Raising a lower bound with dressed operators: 6 electrons in 5 orbitals of triplet allylamine

Triplet allylamine (C₃H₇N, SMILES C=CCN, with its heavy atoms numbered from the left). Bond lengths in Å: C3–N 1.46. We keep 6 electrons in 5 localized ROHF/6-31G orbitals of the triplet, and freeze the other 26. Filled in the mean field: 1 = σ(C3–N), 2 = sp(N). Half filled: 3 = p(C1), 4 = p(C2). Empty: 5 = σ*(C3–N).

Let a_p and b_p remove an up and a down electron from orbital p, and E_pq = a_p†a_q + b_p†b_q. Then H = Σ h_pq E_pq + ½ Σ (pq|rs) (E_pq E_rs − δ_qr E_ps) is defined by these rounded integrals, with h_pq = h_qp and (pq|rs) = (qp|rs) = (rs|pq). Any others are set to zero. That can drop small repulsion integrals, apart from their mean field, which we add to h. With that and the rounding, this H is only a model of the active space. Energies are in millihartree.
h11 = −2952, h22 = −2498, h33 = −1327, h44 = −1572, h55 = −1933, h12 = −126, h13 = −16, h14 = −98, h15 = 235, h23 = 12, h24 = 46, h25 = 84, h34 = −11, h35 = 24, h45 = 131
(11|11) = 718, (11|22) = 512, (11|33) = 183, (11|44) = 266, (11|55) = 652, (22|22) = 710, (22|33) = 148, (22|44) = 206, (22|55) = 489, (33|33) = 535, (33|44) = 298, (33|55) = 189, (44|44) = 523, (44|55) = 277, (55|55) = 647
(12|12) = 36, (14|14) = 13, (15|15) = 164, (24|24) = 8, (25|25) = 28, (45|45) = 15
(11|12) = 17, (11|13) = 9, (11|14) = 53, (11|15) = −40, (11|23) = −6, (11|24) = −18, (11|25) = −34, (11|34) = 3, (11|35) = −7, (11|45) = −45, (22|12) = 40, (22|13) = 9, (22|14) = 44, (22|15) = −133, (22|23) = −16, (22|24) = −46, (22|25) = −21, (22|34) = 3, (22|35) = −7, (22|45) = −44, (33|12) = −6, (33|13) = −8, (33|14) = −13, (33|15) = 17, (33|23) = 12, (33|24) = 13, (33|25) = −2, (33|35) = 3, (33|45) = 18, (44|12) = −13, (44|13) = −2, (44|14) = −30, (44|15) = 23, (44|23) = 4, (44|24) = 27, (44|25) = −3, (44|45) = 42, (55|12) = 13, (55|13) = 8, (55|14) = 41, (55|15) = −7, (55|23) = −6, (55|24) = −17, (55|25) = −28, (55|34) = 2, (55|35) = −4, (55|45) = −38
(12|14) = 2, (12|15) = −13, (12|25) = −26, (13|14) = 2, (13|15) = −3, (13|45) = −2, (14|15) = −24, (14|23) = −2, (14|24) = −7, (14|45) = −11, (15|23) = 5, (15|24) = 16, (15|35) = 5, (15|45) = 22, (23|24) = 2, (23|45) = 2, (24|25) = −4, (24|45) = 8

E₀ is the lowest energy of this finite-basis H for 6 electrons with total spin 1. ⟨H⟩ is linear in the moments γ_pq = ⟨E_pq⟩ and Γ(pq|rs) = ⟨E_pq E_rs⟩ − δ_qr γ_ps, the spin-free one- and two-electron reduced density matrices (RDMs). As H is real, we can take the state to be real, with γ_pq = γ_qp and Γ(pq|rs) = Γ(rs|pq) = Γ(qp|sr). Minimizing ⟨H⟩ over all values of the moments that meet a chosen set of necessary conditions is a semidefinite program, and gives a lower bound (the variational 2-RDM method, or bootstrap).

Our operators are the excitations E_pq, the triplet excitations M_pq = √6 b_p†a_q, the singlet pairs S_pq = b_q a_p + b_p a_q, the triplet pairs T_pq = √6 a_q a_p, the hole pairs S† and T†, and c_p = √2 a_p and c†. The square roots only clear fractions. Averaging a state over all directions of its spin leaves γ and Γ unchanged, so we always do so, for trial states too. Then γ and Γ determine the averages of our operators' products, through ⟨a_p†a_q⟩ = γ_pq/2, ⟨a_p†b_r†b_s a_q⟩ = [2Γ(pq|rs) + Γ(ps|rq)]/6 and ⟨a_p†a_r†a_s a_q⟩ = [Γ(pq|rs) − Γ(ps|rq)]/6, and the same with a and b exchanged.

The N-representability conditions that we impose are:
- Sum rules, two for the number of electrons and one for the total spin: Σ γ_pp = 6, Σ_r Γ(pq|rr) = 5γ_pq and Σ Γ(pq|qp) = −10.
- The square O†O has ⟨O†O⟩ ≥ 0 for every real combination O of the operators in a chosen basis, so that their moment matrix ⟨A†B⟩ is positive semidefinite. It has a block for each type of operator, and the constant 1 counts as type E. Complete blocks give the P (S, T), Q (S†, T†) and G (E, M) conditions.

For a cubic operator O, the three-body terms cancel in the anticommutator {O†, O} = O†O + OO†, which we take as its square. So ⟨{O†, O}⟩ ≥ 0 is one more condition on the same moments (Erdahl). Cubic operators in the basis get blocks of their own, with entries ⟨{A†, B}⟩. The blocks Ec and Ma hold the products E_pq c_r (spin 1/2) and M_pq a_r (spin 3/2), and if complete they give the T2 condition. Sc and Ta hold S_pq c_r (spin 1/2) and T_pq a_r (spin 3/2), and give T1. Not all are independent, as S_pq c_r + S_qr c_p + S_rp c_q = 0.

This H is small enough to diagonalize, so we do that first. To make a trial state, we take the main kets of the exact lowest state, and optimize and round their amplitudes. This trial state, which we don't normalize, gives an upper bound. In its kets, pq creates the singlet pair a_p†b_q† + a_q†b_p†, pp creates a_p†b_p†, and a lone p creates a_p†.
ψ = 1000|11 22 3 4⟩ − 86|22 55 3 4⟩ − 18|22 44 3 5⟩ − 17|11 55 3 4⟩ − 15|11 24 3 5⟩ + 15|22 45 1 3⟩ − 15|22 55 1 3⟩ − 10|15 44 2 3⟩ − 6|11 25 3 4⟩ + 6|11 44 2 3⟩ − 5|12 55 3 4⟩ − 5|15 22 3 4⟩ − 4|11 44 3 5⟩ + 3|15 33 2 4⟩ + 3|22 55 1 4⟩ + 2|11 33 2 5⟩ − 2|12 44 3 5⟩ − 2|22 33 1 5⟩ + 2|22 33 4 5⟩ − 2|22 44 1 3⟩ + 2|44 55 2 3⟩ − |14 55 2 3⟩
Its energy is U ≈ −8528.108, and its correlation energy, counted from its first ket, is 16.1. The orbitals hold 1.98, 2.00, 1.00, 1.00 and 0.02 electrons. By the gap we mean U minus the lower bound, and by a gain or loss a rise or fall of the lower bound. We also use E₀ to judge our progress and decide when to stop.

We start with every linear and quadratic operator in the basis. The bound is then −8528.744.

The solver's cost grows with the size of the moment matrix, so here we add dressed operators: fixed combinations of up to 7 terms, each of which takes only one row. To find candidates, we take the matrix that each cubic block would have if it were complete, as 1 − θ times its value at the minimizer plus θ times its value in ψ. We search it for small submatrices with a negative eigenvalue, and round the lowest eigenvectors of the most promising. There are three ways to use each: imposing only its own square, adding it to the basis as one operator, so that it can mix with the others in its block, and adding each of its terms separately. Each way includes the one before. At each step we try each candidate as one operator, and keep the one that gains most. Afterwards we compare the three ways for the winner and a random sample of the others. Choices are made before rounding, and ties or very near ties are broken arbitrarily. Gains, losses and computed bounds follow from the rounded gaps, so a very small gain or loss shows as zero. Moments, matrix entries, weights and other diagnostics are each rounded from unrounded values, so they can disagree in the last digits, or show as zero when small. Numbers are computed in floating point unless they are called proved. Proved bounds are rounded outwards, and the windows between them come from the printed numbers, as do percentages. By the minimizer we mean the optimal moments, taken near their analytic centre if they aren't unique.

The dual solution is a certificate: it writes ⟨H⟩ as the bound plus nonnegative terms, such as weighted squares. A term's slack is its value in ψ, so the slacks add up to the gap and show where the bound, or ψ, falls short. In a tight certificate, an operator's square can therefore have a large weight only if the operator nearly annihilates ψ. A certificate's split into squares isn't unique, so squares that we quote in different places can come from different splits.

Step 1. The gap is 0.636. We try 11 candidates, and show 5.
Slack in each block or other part of the certificate, leaving out any that rounds to zero: E 0.24, M 0.28, S 0.02, S† 0.06, T† 0.04.
The minimizer has Γ(35|53) = −0.016 (−0.009 in ψ; coefficient 0 in ⟨H⟩) and Γ(13|31) = −0.998 (−0.992 in ψ; coefficient 0 in ⟨H⟩). For A = S35c1 and B = S13c5,
⟨{A†, A}⟩ = 4 − 2γ11 − 2γ33 − 2γ55 + Γ(11|33) + Γ(11|55) + 2Γ(33|55) + 2Γ(35|53) = −0.011
⟨{A†, B}⟩ = −2 + γ11 + γ33 + γ55 − Γ(11|33) − Γ(13|31) + Γ(15|51) − Γ(33|55) − Γ(35|53) = 0.012, ⟨{B†, B}⟩ = 4 − 2γ11 − 2γ33 − 2γ55 + 2Γ(11|33) + Γ(11|55) + 2Γ(13|31) + Γ(33|55) = −0.010
So O = A − 0.9B has ⟨{O†, O}⟩ = −0.041, against 0.0031 in ψ.
θ | O | ⟨{O†, O}⟩ | in ψ | gain from its square | as one operator | as separate terms
0.7 | E35c1 − 0.9 E31c5 + 0.2 E41c5 | −0.046 | 0.0032 | 0.101 | 0.101 | 0.102
0 | E53c5 + 0.4 E55c3 | −0.012 | 0.0018 | 0.030 | 0.030 | 0.033
0 | S35c1 − 0.9 S13c5 | −0.041 | 0.0031 | 0.079 | 0.079 | 0.081
0.7 | S35c1 − 0.9 S13c5 − 0.3 S34c1 + 0.2 S14c5 | −0.048 | 0.0036 | 0.084 | 0.084 | 0.093
0.7 | T14a5 − 0.1 T24a5 | −0.010 | 0.0011 | 0.063 | 0.063 | 0.065
We keep E35c1 − 0.9 E31c5 + 0.2 E41c5. Since E41c5 takes an electron from the nearly empty σ*(C3–N), and its adjoint puts an electron into the nearly full σ(C3–N), both nearly annihilate ψ, and its square averages to only 0.0032 there.

Step 2. The gap is 0.535. We try 14 candidates, and show 6.
The minimizer has Γ(13|34) = −0.0004 (0.0017 in ψ; coefficient 0 in ⟨H⟩) and Γ(13|41) = 0.0023 (0.0000 in ψ; coefficient 4 in ⟨H⟩, counting every term with this moment). For A = E31c5, B = E34c5, C = E41c5 and D = E32c5,
⟨{A†, A}⟩ = 2γ33 + Γ(11|55) + 2Γ(13|31) − Γ(33|55) = −0.0042
⟨{A†, B}⟩ = 2Γ(13|34) + Γ(14|55) = −0.0036, ⟨{B†, B}⟩ = 2γ33 − Γ(33|55) + 2Γ(34|43) + Γ(44|55) = −0.001
⟨{A†, C}⟩ = 2γ34 + 2Γ(13|41) − Γ(34|55) = 0.002, ⟨{B†, C}⟩ = 2Γ(14|34) = 0.000, ⟨{C†, C}⟩ = 2γ44 + Γ(11|55) + 2Γ(14|41) − Γ(44|55) = 0.000
⟨{A†, D}⟩ = Γ(12|55) + 2Γ(13|32) = 0.003, ⟨{B†, D}⟩ = 2Γ(23|34) + Γ(24|55) = 0.000, ⟨{C†, D}⟩ = 2Γ(14|32) = 0.00, ⟨{D†, D}⟩ = 2γ33 + Γ(22|55) + 2Γ(23|32) − Γ(33|55) = 0.01
So O = A + 0.4B − 0.3C − 0.1D has ⟨{O†, O}⟩ = −0.0089, against 0.0023 in ψ.
θ | O | ⟨{O†, O}⟩ | in ψ | gain from its square | as one operator | as separate terms
0 | E31c5 + 0.4 E34c5 − 0.3 E41c5 − 0.1 E32c5 | −0.0089 | 0.0023 | 0.002 | 0.002 | 0.018
0 | M54a5 + 0.6 M51a5 + 0.02 M14a5 | −0.0029 | 0.0015 | 0.003 | 0.003 | 0.004
0.7 | M51a5 + M54a5 + 0.02 M14a5 + 0.02 M44a5 − 0.01 M24a5 | −0.0061 | 0.0010 | 0.015 | 0.015 | 0.047
0 | S13c5 − 0.5 S15c3 | −0.0064 | 0.0038 | 0.000 | 0.000 | 0.000
0.7 | S33c1 + 0.4 S34c1 | −0.0062 | 0.00071 | 0.004 | 0.004 | 0.004
0 | T12a5 − 0.2 T24a5 + 0.02 T34a5 | −0.0015 | 0.0017 | 0.030 | 0.030 | 0.036
We keep T12a5 − 0.2 T24a5 + 0.02 T34a5. Since T24a5 takes an electron from the nearly empty σ*(C3–N), and its adjoint puts an electron into the nearly full sp(N), both nearly annihilate ψ, and its square averages to only 0.024 there.

Step 3. The gap is 0.505. We try 15 candidates, and show 5.
Terms with most slack, taking at most one from each block: the square of M15 − 0.58 M25 − 0.36 M11 − 0.28 M55 + … with weight 108 has 0.12; the square of E55 + 0.97 E11 + 0.62 E22 − 3.28 + … with weight 380 has 0.11.
The minimizer has Γ(45|54) = −0.0063 (−0.0079 in ψ; coefficient 15 in ⟨H⟩) and Γ(55|55) = 0.0163 (0.0158 in ψ). For A = M54a5 and B = M51a5,
⟨{A†, A}⟩ = 3γ55 − Γ(44|55) − 2Γ(45|54) − 3Γ(55|55) = −0.0016
⟨{A†, B}⟩ = −Γ(14|55) − 2Γ(15|54) = −0.0019, ⟨{B†, B}⟩ = 3γ55 − Γ(11|55) − 2Γ(15|51) − 3Γ(55|55) = 0.003
So O = A + 0.4B has ⟨{O†, O}⟩ = −0.0026, against 0.0020 in ψ.
θ | O | ⟨{O†, O}⟩ | in ψ | gain from its square | as one operator | as separate terms
0 | E31c5 + 0.5 E34c5 − 0.2 E41c5 − 0.1 E32c5 | −0.010 | 0.0023 | 0.002 | 0.002 | 0.016
0.7 | E31c5 + 0.5 E34c5 | −0.0092 | 0.0024 | 0.002 | 0.003 | 0.011
0.7 | M54a5 + 0.9 M51a5 + 0.02 M14a5 + 0.02 M44a5 − 0.01 M24a5 | −0.0065 | 0.0010 | 0.015 | 0.015 | 0.034
0 | M54a5 + 0.4 M51a5 | −0.0026 | 0.0020 | 0.003 | 0.003 | 0.003
0 | S33c1 + 0.4 S34c1 | −0.0042 | 0.00071 | 0.002 | 0.002 | 0.003
We keep M54a5 + 0.9 M51a5 + 0.02 M14a5 + 0.02 M44a5 − 0.01 M24a5.

Step 4. The gap is 0.490. We try 15 candidates, and show 4.
The minimizer has Γ(11|34) = −0.0019 (0.0001 in ψ; coefficient 6 in ⟨H⟩) and Γ(13|41) = 0.0009 (0.0000 in ψ; coefficient 4 in ⟨H⟩). For A = T14a5, B = T13a5 and C = T24a5,
⟨{A†, A}⟩ = 6 − 3γ11 − 3γ44 − 3γ55 + Γ(11|44) + Γ(11|55) − Γ(14|41) − Γ(15|51) + Γ(44|55) − Γ(45|54) = 0.00109
⟨{A†, B}⟩ = −3γ34 + Γ(11|34) − Γ(13|41) + Γ(34|55) − Γ(35|54) = −0.00218, ⟨{B†, B}⟩ = 6 − 3γ11 − 3γ33 − 3γ55 + Γ(11|33) + Γ(11|55) − Γ(13|31) − Γ(15|51) + Γ(33|55) − Γ(35|53) = 0.0038
⟨{A†, C}⟩ = −3γ12 + Γ(12|44) + Γ(12|55) − Γ(14|42) − Γ(15|52) = 0.0036, ⟨{B†, C}⟩ = Γ(12|34) − Γ(14|32) = 0.0003, ⟨{C†, C}⟩ = 6 − 3γ22 − 3γ44 − 3γ55 + Γ(22|44) + Γ(22|55) − Γ(24|42) − Γ(25|52) + Γ(44|55) − Γ(45|54) = 0.023
So O = A + 0.5B − 0.2C has ⟨{O†, O}⟩ = −0.00072, against 0.0021 in ψ.
θ | O | ⟨{O†, O}⟩ | in ψ | gain from its square | as one operator | as separate terms
0.7 | E45c1 − 0.4 E35c1 + 0.3 E31c5 + 0.1 E55c1 − 0.03 E41c1 + 0.02 E42c1 + 0.02 E45c5 | −0.0087 | 0.0016 | 0.015 | 0.052 | 0.066
0.7 | M11a5 − 0.9 M11a4 − 0.1 M12a5 + 0.02 M41a4 − 0.02 M51a4 | −0.0044 | 0.00089 | 0.012 | 0.018 | 0.032
0 | T14a5 + 0.5 T13a5 − 0.1 T23a5 − 0.1 T24a5 + 0.01 T12a4 | −0.0011 | 0.0017 | 0.001 | 0.002 | 0.005
0 | T14a5 + 0.5 T13a5 − 0.2 T24a5 | −0.00072 | 0.0021 | 0.000 | 0.001 | 0.001
We keep E45c1 − 0.4 E35c1 + 0.3 E31c5 + 0.1 E55c1 − 0.03 E41c1 + 0.02 E42c1 + 0.02 E45c5.

Step 5. The gap is 0.438. We try 13 candidates, and show 5.
The minimizer has Γ(13|41) = 0.0020 (0.0000 in ψ; coefficient 4 in ⟨H⟩) and γ55 = 0.01743 (0.01712 in ψ). For A = T14a5, B = T13a5, C = T24a5 and D = T12a4,
⟨{A†, A}⟩ = 6 − 3γ11 − 3γ44 − 3γ55 + Γ(11|44) + Γ(11|55) − Γ(14|41) − Γ(15|51) + Γ(44|55) − Γ(45|54) = 0.00106
⟨{A†, B}⟩ = −3γ34 + Γ(11|34) − Γ(13|41) + Γ(34|55) − Γ(35|54) = −0.00130, ⟨{B†, B}⟩ = 6 − 3γ11 − 3γ33 − 3γ55 + Γ(11|33) + Γ(11|55) − Γ(13|31) − Γ(15|51) + Γ(33|55) − Γ(35|53) = 0.0043
⟨{A†, C}⟩ = −3γ12 + Γ(12|44) + Γ(12|55) − Γ(14|42) − Γ(15|52) = 0.00371, ⟨{B†, C}⟩ = Γ(12|34) − Γ(14|32) = 0.0002, ⟨{C†, C}⟩ = 6 − 3γ22 − 3γ44 − 3γ55 + Γ(22|44) + Γ(22|55) − Γ(24|42) − Γ(25|52) + Γ(44|55) − Γ(45|54) = 0.0217
⟨{A†, D}⟩ = 3γ25 − Γ(11|25) + Γ(12|51) + Γ(24|45) − Γ(25|44) = −0.037, ⟨{B†, D}⟩ = Γ(23|45) − Γ(25|43) = −0.005, ⟨{C†, D}⟩ = −3γ15 − Γ(12|25) − Γ(14|45) + Γ(15|22) + Γ(15|44) = −0.031, ⟨{D†, D}⟩ = 6 − 3γ11 − 3γ22 − 3γ44 + Γ(11|22) + Γ(11|44) − Γ(12|21) − Γ(14|41) + Γ(22|44) − Γ(24|42) = 2.97
So O = A + 0.3B − 0.2C + 0.01D has ⟨{O†, O}⟩ = −0.00032, against 0.0014 in ψ.
θ | O | ⟨{O†, O}⟩ | in ψ | gain from its square | as one operator | as separate terms
0 | E13c1 + 0.5 E11c3 + 0.5 E43c1 | −0.0088 | 0.0015 | 0.002 | 0.002 | 0.004
0 | E31c5 + 0.5 E34c5 − 0.3 E41c5 | −0.011 | 0.0026 | 0.002 | 0.003 | 0.015
0.7 | M11a5 − 0.7 M21a5 − 0.6 M11a4 − 0.24 M12a5 + 0.15 M21a4 + 0.03 M41a4 − 0.02 M51a4 | −0.0035 | 0.00093 | 0.014 | 0.017 | 0.041
0 | T14a5 + 0.6 T12a5 + 0.3 T13a5 − 0.3 T24a5 − 0.1 T23a5 + 0.01 T12a4 + 0.01 T34a5 | −0.00079 | 0.0019 | 0.001 | 0.002 | 0.004
0 | T14a5 + 0.3 T13a5 − 0.2 T24a5 + 0.01 T12a4 | −0.00032 | 0.0014 | 0.000 | 0.001 | 0.001
We keep M11a5 − 0.7 M21a5 − 0.6 M11a4 − 0.24 M12a5 + 0.15 M21a4 + 0.03 M41a4 − 0.02 M51a4. To see why M11a5 and M41a4 go together, note that M11a5|22 45 1 3⟩ = −M41a4|11 22 3 4⟩. These kets have amplitudes 15 and 1000 in ψ, so they cancel in M11a5 + 0.015 M41a4. Its square averages to 0.0015 in ψ, against 0.0023 for M11a5 alone.

Step 6. The gap is 0.421. We try 16 candidates, and show 6.
Slack by part: E 0.167, M 0.087, S 0.024, S† 0.035, T† 0.017, Ec 0.022, Ma 0.024, Ta 0.045.
The minimizer has Γ(13|41) = 0.0027 (0.0000 in ψ; coefficient 4 in ⟨H⟩) and Γ(14|33) = −0.0064 (−0.0039 in ψ; coefficient −26 in ⟨H⟩). For A = S14c5, B = S13c5 and C = S34c5,
⟨{A†, A}⟩ = 4 − 2γ11 − 2γ44 − 2γ55 + 2Γ(11|44) + Γ(11|55) + 2Γ(14|41) + Γ(44|55) = 0.000
⟨{A†, B}⟩ = −2γ34 + 2Γ(11|34) + 2Γ(13|41) + Γ(34|55) = 0.0040, ⟨{B†, B}⟩ = 4 − 2γ11 − 2γ33 − 2γ55 + 2Γ(11|33) + Γ(11|55) + 2Γ(13|31) + Γ(33|55) = 0.002
⟨{A†, C}⟩ = −2γ13 + 2Γ(13|44) + Γ(13|55) + 2Γ(14|43) = 0.0001, ⟨{B†, C}⟩ = −2γ14 + 2Γ(13|34) + 2Γ(14|33) + Γ(14|55) = −0.003, ⟨{C†, C}⟩ = 4 − 2γ33 − 2γ44 − 2γ55 + 2Γ(33|44) + Γ(33|55) + 2Γ(34|43) + Γ(44|55) = 0.001
So O = A − 0.9B − 0.6C has ⟨{O†, O}⟩ = −0.0086, against 0.0044 in ψ.
θ | O | ⟨{O†, O}⟩ | in ψ | gain from its square | as one operator | as separate terms
0 | E34c5 + 0.8 E31c5 | −0.0063 | 0.0031 | 0.001 | 0.003 | 0.007
0.7 | E34c5 + 0.5 E31c5 − 0.5 E35c1 − 0.3 E41c5 − 0.02 E31c4 + 0.02 E32c4 | −0.0092 | 0.0020 | 0.004 | 0.005 | 0.016
0 | E53c3 + 0.4 E43c3 | −0.0014 | 0.00006 | 0.010 | 0.010 | 0.015
0 | M11a3 + M11a4 − 0.4 M11a2 + 0.4 M31a5 + 0.1 M12a5 | −0.0033 | 0.0048 | 0.000 | 0.002 | 0.018
0 | S14c5 − 0.9 S13c5 − 0.8 S34c5 + 0.8 S44c5 − 0.6 S15c4 + 0.5 S35c1 | −0.026 | 0.0070 | 0.003 | 0.003 | 0.008
0 | S14c5 − 0.9 S13c5 − 0.6 S34c5 | −0.0086 | 0.0044 | 0.001 | 0.001 | 0.001
We keep E53c3 + 0.4 E43c3.

Step 7. The gap is 0.411. We try 15 candidates, and show 5.
The minimizer has Γ(13|41) = 0.0028 (0.0000 in ψ; coefficient 4 in ⟨H⟩) and Γ(13|34) = −0.0006 (0.0017 in ψ; coefficient 0 in ⟨H⟩). For A = E31c5, B = E41c5, C = E34c5 and D = E35c1,
⟨{A†, A}⟩ = 2γ33 + Γ(11|55) + 2Γ(13|31) − Γ(33|55) = 0.000
⟨{A†, B}⟩ = 2γ34 + 2Γ(13|41) − Γ(34|55) = 0.0051, ⟨{B†, B}⟩ = 2γ44 + Γ(11|55) + 2Γ(14|41) − Γ(44|55) = 0.001
⟨{A†, C}⟩ = 2Γ(13|34) + Γ(14|55) = −0.0045, ⟨{B†, C}⟩ = 2Γ(14|34) = 0.000, ⟨{C†, C}⟩ = 2γ33 − Γ(33|55) + 2Γ(34|43) + Γ(44|55) = 0.002
⟨{A†, D}⟩ = −γ33 − Γ(13|31) + Γ(15|51) − Γ(35|53) = 0.000, ⟨{B†, D}⟩ = −γ34 − Γ(13|41) − Γ(35|54) = −0.002, ⟨{C†, D}⟩ = −Γ(13|34) + Γ(15|54) = 0.003, ⟨{D†, D}⟩ = 2γ33 − Γ(11|33) + Γ(11|55) + 2Γ(35|53) = 0.00
So O = A − 0.9B + 0.6C − 0.3D has ⟨{O†, O}⟩ = −0.015, against 0.0050 in ψ.
θ | O | ⟨{O†, O}⟩ | in ψ | gain from its square | as one operator | as separate terms
0 | E31c5 − 0.9 E41c5 + 0.6 E34c5 − 0.3 E35c1 | −0.015 | 0.0050 | 0.002 | 0.007 | 0.015
0.7 | E31c5 − E41c5 + 0.6 E34c5 − 0.4 E35c1 − 0.2 E55c5 − 0.02 E41c1 | −0.018 | 0.0048 | 0.003 | 0.009 | 0.024
0 | M11a3 + M11a4 + 0.02 M51a4 | −0.0024 | 0.0051 | 0.000 | 0.004 | 0.016
0.7 | S44c1 − 0.7 S14c5 + 0.6 S45c1 − 0.03 S55c4 | −0.010 | 0.0014 | 0.032 | 0.032 | 0.034
0 | T12a5 + 0.2 T13a5 − 0.2 T24a5 − 0.1 T23a5 + 0.02 T34a5 | −0.00025 | 0.0019 | 0.001 | 0.003 | 0.004
We keep S44c1 − 0.7 S14c5 + 0.6 S45c1 − 0.03 S55c4.

Step 8. The gap is 0.379. We try 13 candidates, and show 4.
The minimizer has Γ(35|44) = 0.0025 (−0.0002 in ψ; coefficient 0 in ⟨H⟩). For A = S44c3, B = S44c5 and C = S34c1,
⟨{A†, A}⟩ = 8 − 4γ33 − 8γ44 + 4Γ(33|44) + 4Γ(44|44) = 0.003
⟨{A†, B}⟩ = −4γ35 + 4Γ(35|44) = 0.0058, ⟨{B†, B}⟩ = 8 − 8γ44 − 4γ55 + 4Γ(44|44) + 4Γ(44|55) = 0.002
⟨{A†, C}⟩ = 2γ14 + 2Γ(13|34) − 2Γ(14|44) = −0.003, ⟨{B†, C}⟩ = 2Γ(15|34) = 0.000, ⟨{C†, C}⟩ = 4 − 2γ11 − 2γ33 − 2γ44 + Γ(11|33) + Γ(11|44) + 2Γ(33|44) + 2Γ(34|43) = 0.001
So O = A − B + 0.6C has ⟨{O†, O}⟩ = −0.010, against 0.0072 in ψ.
θ | O | ⟨{O†, O}⟩ | in ψ | gain from its square | as one operator | as separate terms
0.7 | E31c5 + 0.6 E34c5 | −0.0092 | 0.0026 | 0.002 | 0.003 | 0.007
0 | M11a4 − 0.9 M54a5 + 0.5 M31a5 + 0.4 M11a3 − 0.02 M14a5 + 0.02 M51a4 + 0.01 M24a5 | −0.0023 | 0.0036 | 0.001 | 0.007 | 0.022
0.7 | S13c5 − 0.8 S33c1 − 0.5 S14c5 + 0.5 S34c5 − 0.4 S35c1 − 0.3 S44c5 | −0.019 | 0.0030 | 0.003 | 0.004 | 0.014
0 | S44c3 − S44c5 + 0.6 S34c1 | −0.010 | 0.0072 | 0.003 | 0.003 | 0.010
We keep M11a4 − 0.9 M54a5 + 0.5 M31a5 + 0.4 M11a3 − 0.02 M14a5 + 0.02 M51a4 + 0.01 M24a5.

Step 9. The gap is 0.372. We try 13 candidates, and show 5.
Terms with most slack: the square of E55 + 0.98 E11 + 0.69 E22 − 3.42 + … with weight 316 has 0.09; the square of M15 − 0.63 M25 − 0.25 M11 − 0.19 M55 + … with weight 80 has 0.05; the square of T12a5 − 0.2 T24a5 + … with weight 20 has 0.035.
The minimizer has Γ(14|33) = −0.0058 (−0.0039 in ψ; coefficient −26 in ⟨H⟩) and Γ(13|34) = 0.0001 (0.0017 in ψ; coefficient 0 in ⟨H⟩). For A = S13c5 and B = S34c5,
⟨{A†, A}⟩ = 4 − 2γ11 − 2γ33 − 2γ55 + 2Γ(11|33) + Γ(11|55) + 2Γ(13|31) + Γ(33|55) = −0.0043
⟨{A†, B}⟩ = −2γ14 + 2Γ(13|34) + 2Γ(14|33) + Γ(14|55) = −0.002, ⟨{B†, B}⟩ = 4 − 2γ33 − 2γ44 − 2γ55 + 2Γ(33|44) + Γ(33|55) + 2Γ(34|43) + Γ(44|55) = 0.001
So O = A + 0.3B has ⟨{O†, O}⟩ = −0.0054, against 0.0020 in ψ.
θ | O | ⟨{O†, O}⟩ | in ψ | gain from its square | as one operator | as separate terms
0.7 | E31c5 + 0.4 E34c5 | −0.0074 | 0.0022 | 0.002 | 0.002 | 0.005
0 | S13c5 − 0.5 S15c3 | −0.0079 | 0.0038 | 0.001 | 0.001 | 0.001
0 | S44c5 − 0.8 S44c3 + 0.6 S14c5 | −0.010 | 0.0036 | 0.003 | 0.006 | 0.009
0 | S13c5 + 0.3 S34c5 | −0.0054 | 0.0020 | 0.001 | 0.001 | 0.002
0 | T12a5 + 0.3 T14a5 − 0.3 T24a5 + 0.2 T13a5 − 0.1 T23a5 + 0.02 T34a5 | −0.00039 | 0.0020 | 0.002 | 0.004 | 0.005
We keep S44c5 − 0.8 S44c3 + 0.6 S14c5.

Step 10. The gap is 0.366. We try 13 candidates, and show 5.
The minimizer has Γ(13|34) = 0.0001 (0.0017 in ψ; coefficient 0 in ⟨H⟩). For A = E31c5, B = E34c5 and C = E41c5,
⟨{A†, A}⟩ = 2γ33 + Γ(11|55) + 2Γ(13|31) − Γ(33|55) = −0.005
⟨{A†, B}⟩ = 2Γ(13|34) + Γ(14|55) = −0.003, ⟨{B†, B}⟩ = 2γ33 − Γ(33|55) + 2Γ(34|43) + Γ(44|55) = 0.000
⟨{A†, C}⟩ = 2γ34 + 2Γ(13|41) − Γ(34|55) = 0.002, ⟨{B†, C}⟩ = 2Γ(14|34) = 0.000, ⟨{C†, C}⟩ = 2γ44 + Γ(11|55) + 2Γ(14|41) − Γ(44|55) = 0.00
So O = A + 0.4B − 0.2C has ⟨{O†, O}⟩ = −0.0082, against 0.0023 in ψ.
θ | O | ⟨{O†, O}⟩ | in ψ | gain from its square | as one operator | as separate terms
0 | E31c5 + 0.4 E34c5 − 0.2 E41c5 | −0.0082 | 0.0023 | 0.002 | 0.002 | 0.008
0 | M53a5 + 0.7 M11a5 − 0.2 M11a4 + 0.02 M41a4 − 0.01 M51a4 | −0.0015 | 0.0052 | 0.000 | 0.003 | 0.011
0 | M22a4 + 0.4 M11a2 + 0.4 M52a5 + 0.4 M54a5 + 0.3 M51a5 | −0.0012 | 0.0012 | 0.004 | 0.007 | 0.016
0 | S13c5 + 0.4 S34c5 | −0.0058 | 0.0021 | 0.001 | 0.001 | 0.002
0.7 | S13c5 + 0.3 S34c5 − 0.2 S14c5 − 0.1 S23c5 | −0.0064 | 0.0019 | 0.001 | 0.002 | 0.004
We keep M22a4 + 0.4 M11a2 + 0.4 M52a5 + 0.4 M54a5 + 0.3 M51a5.

With 10 dressed operators, the bound is −8528.467 and the gap is 0.359. We stop here to keep the program small. The operators' squares alone would leave a gap of 0.396, and their separate terms (36 operators) would leave 0.313.
For comparison, a greedy search with up to 10 plain operators, which also adds many operators at once and prunes them, picks these, with the gap after each: T14a5 → 0.580; T12a5, T24a5 and T34a5 → 0.523; T13a5 → 0.511; S15c4 and S25c1 → 0.490; S44c1 → 0.479; E53c3 → 0.467; E43c3 → 0.453.

Completing every cubic block would leave a gap of 0.018.

The sum-of-squares certificate for the conditions that we chose, rounded to rational numbers and verified in exact arithmetic, proves E₀ ≥ −8528.467. These are some of its main squares:
weight | operator | slack
455 | E15 − 0.25 E55 − 0.25 E11 + 0.94 + … | 0.035
290 | E55 + 0.98 E11 + 0.66 E22 − 3.38 + … | 0.079
100 | M15 − 0.25 M55 − 0.23 M25 − 0.16 M11 + … | 0.038
93 | S25† − 0.52 S11† − 0.27 S12† − 0.22 S24† + … | 0.009
38 | S55 + 0.4 S15 + 0.13 S45 + 0.08 S11 + … | 0.010
27 | S12† + 0.89 S11† + 0.3 S15† + 0.18 S24† + … | 0.003
The sum E11 + E55 counts the electrons in σ(C3–N) and σ*(C3–N) together, and that number fluctuates much less than its parts: its variance is 0.0021 in ψ, against 0.033 for E55 alone.

With the trial state, we have proved −8528.467 ≤ E₀ ≤ −8528.107, a window of 0.360, or 2.2% of ψ's correlation energy. Our earlier diagonalization gave E₀ ≈ −8528.122, so the lower bound is off by 0.345 and the upper by 0.015.